Hydrogen in a spherical cavity with a screening cloud and a Neumann wall: local-energy bounds

In atomic units, H = −½∇² − 1/r + 0.375 − 0.0078125r² acts in the 3D continuum region r < 4, with ∂ψ/∂r = 0 at r = 4. The terms after the first two are the potential of a uniform cloud of charge −1 that fills the ball. Bound E, the lowest level with ℓ = 0, from both sides. Levels are counted within that sector.

Bounds are rounded outwards (lower ones down, upper ones up). Gaps come from the printed numbers.

Put r = 4x and write the radial function as f(x). On 0 < x < 1,
  Hf = [−x f″ − 2f′ − (8 − 12x + 4x³)f]/(32x).
The boundary condition is f′(1) = 0. If f > 0 inside, E lies between the extremes of the local energy e = Hf/f (Barta). For e to stay finite, f needs f′(0) = −4f(0) (the cusp).

For f = a₀ + a₁x + a₂x² that means 4a₀ + a₁ = 0 and a₁ + 2a₂ = 0, so f = 1 − 4x + 2x². It has a zero between 0 and 1/2, since f(1/2) = −1/2, and gives no bound.

Degree 7 allows:
  f = 14 − 56x + 116x² − 156x³ + 146x⁴ − 92x⁵ + 35x⁶ − 6x⁷,
  f′ = −56 + 232x − 468x² + 584x³ − 460x⁴ + 210x⁵ − 42x⁶,
  f″ = 232 − 936x + 1752x² − 1840x³ + 1050x⁴ − 252x⁵,
  32x·Hf = −80x + 272x² − 336x³ − 56x⁴ + 554x⁵ − 424x⁶ − 116x⁷ + 296x⁸ − 140x⁹ + 24x¹⁰,
  e = (−40 + 136x − 168x² − 28x³ + 277x⁴ − 212x⁵ − 58x⁶ + 148x⁷ − 70x⁸ + 12x⁹)/(224 − 896x + 1856x² − 2496x³ + 2336x⁴ − 1472x⁵ + 560x⁶ − 96x⁷).
Expand both polynomials in x^j(1 − x)^(9 − j):
j | numerator | denominator | ratio
0 | −40 | 224 | −0.1786
1 | −224 | 1120 | −0.2000
2 | −520 | 2752 | −0.1890
3 | −756 | 4224 | −0.1790
4 | −843 | 4384 | −0.1923
5 | −647 | 3232 | −0.2002
6 | −320 | 1712 | −0.1869
7 | −108 | 624 | −0.1731
8 | −27 | 144 | −0.1875
9 | −3 | 16 | −0.1875
The denominators are positive, so f has no other zero and e is a weighted mean of the ratios. Rows 5 and 7, rounded outwards, prove −0.2002 ≤ E ≤ −0.1730. Subdivision sharpens that to −0.1895 ≤ E ≤ −0.1785, with e least near x = 0.25.

The next level in the sector is Δ ≈ 0.372 higher. Polynomials fitted to flatten e about a numerical solution's energy, checked exactly, give:
degree | lower | upper | gap/Δ | seconds
4 | −0.37 | 0.03 | 1.1 | 0.008
6 | −0.198 | −0.177 | 0.056 | 0.01
8 | −0.18821 | −0.18782 | 0.0010 | 0.02
10 | −0.1880197 | −0.1880174 | 6.2e-6 | 0.02
13 | −0.1880185161 | −0.1880185118 | 1.2e-8 | 0.03

At E ≈ −0.1880 the eigenfunction's series begins 1 − 4x + 8.34x² − 11.6x³ + 11.9x⁴ − 9.59x⁵, and f/14 begins 1 − 4x + 8.29x² − 11.1x³ + 10.4x⁴ − 6.57x⁵. The printed f of degree 7 has ⟨r⟩ ≈ 1.911, against 1.905 for the eigenfunction (both uncertified). Its bounds are 0.030 Δ apart, while its mean energy is only 1.1e-5 Δ above E (from unrounded values).

Local-energy bounds on the lowest level at four values of ℓ:
ℓ | lower | upper
0 | −0.18802 | −0.18801
1 | 0.09229 | 0.09230
2 | 0.32359 | 0.32360
3 | 0.61872 | 0.61873
So E lies below every level of ℓ = 1, 2 and 3.